Certified bond orders and charges of 2-azabutadiene in the Hubbard model

The molecule is C₃H₅N, with the SMILES C=CN=C. Its four heavy atoms, numbered in that order, have one π orbital each, and the three bonds are 1–2–3–4. The Hamiltonian is H = −t Σ hᵢⱼ + Σ εᵢnᵢ + U Σ nᵢ↑nᵢ↓, where hᵢⱼ = Σσ (c†ᵢσ cⱼσ + h.c.) hops along a bond. Here t = 1 and U = 2, so energies are in units of t. The site energy εᵢ is −0.5 on nitrogen 3, and 0 elsewhere.

Consider the lowest state of this finite lattice model with four π electrons and total spin S = Sᶻ = 0, or the equal mixture if there are several. We bound its expectation values of 10 local operators X, such as h₁₂, n₃, n₄↑n₄↓ and S₁·S₂. A bond's order is ⟨hᵢⱼ⟩/2.

Bounds are rounded outwards (lower ones down, upper ones up). Ratios and percentages come from the printed numbers.

The Hückel levels are −1.828, −0.683, 0.547 and 1.464, so four free electrons close a shell below a gap of 1.230. Atom by atom, the frontier orbitals are (0.65, 0.44, −0.35, −0.51) at −0.683 and (0.54, −0.30, −0.38, 0.69) at 0.547. A numerical eigenvector of spin 0 over 36 determinants shows that the lowest singlet has ⟨H⟩ ≤ −3.3982, against −3.0239 for the best determinant found, a correlation energy of 0.3743. So that singlet's ⟨X⟩ lies between the least and greatest values over all moments that obey its ceiling on ⟨H⟩, make ⟨A†B⟩ a positive semidefinite matrix, and have ⟨A†Z⟩ = 0 for Z = Σnᵢ − 4 and the total Sᶻ and S⁺. They are also invariant under spin rotations. A and B run over 1, cᵢσ, nᵢ, nᵢ↑nᵢ↓, cᵢ↑cᵢ↓ and the spins Sᵢ and the families below, together with adjoints, spin-rotated images and i ↔ j.

level | added | moments | ⟨H⟩ ≥ | room under the ceiling | room/correlation energy | seconds for all X
1 | nᵢ↓cᵢ↑ on the 4 atoms | 68 | −3.4999 | 0.1017 | 27% | 0.9
2 | Sᶻᵢcⱼ↑ + S⁻ᵢcⱼ↓ on the 3 bonds | 102 | −3.4085 | 0.0103 | 2.8% | 1.1
3 | Sᶻᵢcₖ↑ + S⁻ᵢcₖ↓ on the 2 pairs i, k two bonds apart; c†ⱼ↓cᵢ↑cᵢ↓ on the 3 bonds; nᵢcⱼ↑ on the 3 bonds | 226 | −3.3988 | 0.0006 | 0.16% | 3.1
4 | stationarity conditions, ⟨[H, A†B]⟩ = 0, true of any eigenstate, for A and B of the form cᵢ↑ or nᵢ↓cᵢ↑ | 226 | −3.3988 | 0.0006 | 0.16% | 4.7

Each end of each interval on ⟨X⟩ has its own verified certificate.

X | free electrons | level 1 | level 2 | level 3 | level 4 | trial state
h₁₂ | 1.795 | [1.15, 1.83] | [1.513, 1.713] | [1.6062, 1.6520] | [1.6275, 1.6313] | 1.6301
h₂₃ | 0.876 | [0.54, 1.32] | [0.71, 0.99] | [0.8003, 0.8617] | [0.8280, 0.8330] | 0.8302
h₃₄ | 1.752 | [1.15, 1.82] | [1.511, 1.710] | [1.6046, 1.6500] | [1.6258, 1.6296] | 1.6284
h₁₂ − h₂₃ | 0.919 | [−0.08, 1.23] | [0.55, 0.98] | [0.7504, 0.8459] | [0.7946, 0.8032] | 0.7999
n₃ | 1.197 | [0.89, 1.30] | [1.030, 1.154] | [1.0758, 1.1040] | [1.0895, 1.0901] | 1.0898
n₄ | 0.803 | [0.74, 1.14] | [0.864, 1.001] | [0.9149, 0.9453] | [0.9296, 0.9305] | 0.9301
n₃↑n₃↓ | 0.358 | [0.08, 0.36] | [0.172, 0.258] | [0.2042, 0.2237] | [0.2136, 0.2144] | 0.2141
n₄↑n₄↓ | 0.161 | [0.018, 0.215] | [0.075, 0.146] | [0.1008, 0.1168] | [0.1083, 0.1089] | 0.1087
S₁·S₂ | −0.302 | [−0.64, 0.61] | [−0.483, −0.396] | [−0.4548, −0.4353] | [−0.4458, −0.4444] | −0.4452
S₂·S₃ | −0.072 | [−0.59, 0.59] | [−0.170, −0.074] | [−0.1236, −0.1021] | [−0.1144, −0.1110] | −0.1124

Level 2 proves that bond 1–2 has a higher order than 2–3, that the interaction lowers ⟨n₄↑n₄↓⟩, that the interaction lowers ⟨S₁·S₂⟩ and that atom 3 has a negative π charge. Level 3 proves that atom 4 has a positive π charge. Subtracting level 4's intervals of h₁₂ and h₂₃ would give [0.7945, 0.8033], 1.02 times as wide as bounding the difference itself. Stationarity narrows the intervals by 84% for S₂·S₃ up to 98% for n₃.

A worse trial state raises the ceiling. At level 3 the interval for h₂₃ then grows like this:

ceiling raised by | room | interval | width/√room
0 | 0.0006 | [0.8003, 0.8617] | 2.5
0.0005 | 0.0011 | [0.7884, 0.8735] | 2.6
0.002 | 0.0026 | [0.7645, 0.8973] | 2.6
0.008 | 0.0086 | [0.7089, 0.9521] | 2.6

From the first row to the third, the width goes as the room to the power 0.53, near the ½ expected if the least energy at fixed ⟨X⟩ is quadratic in ⟨X⟩.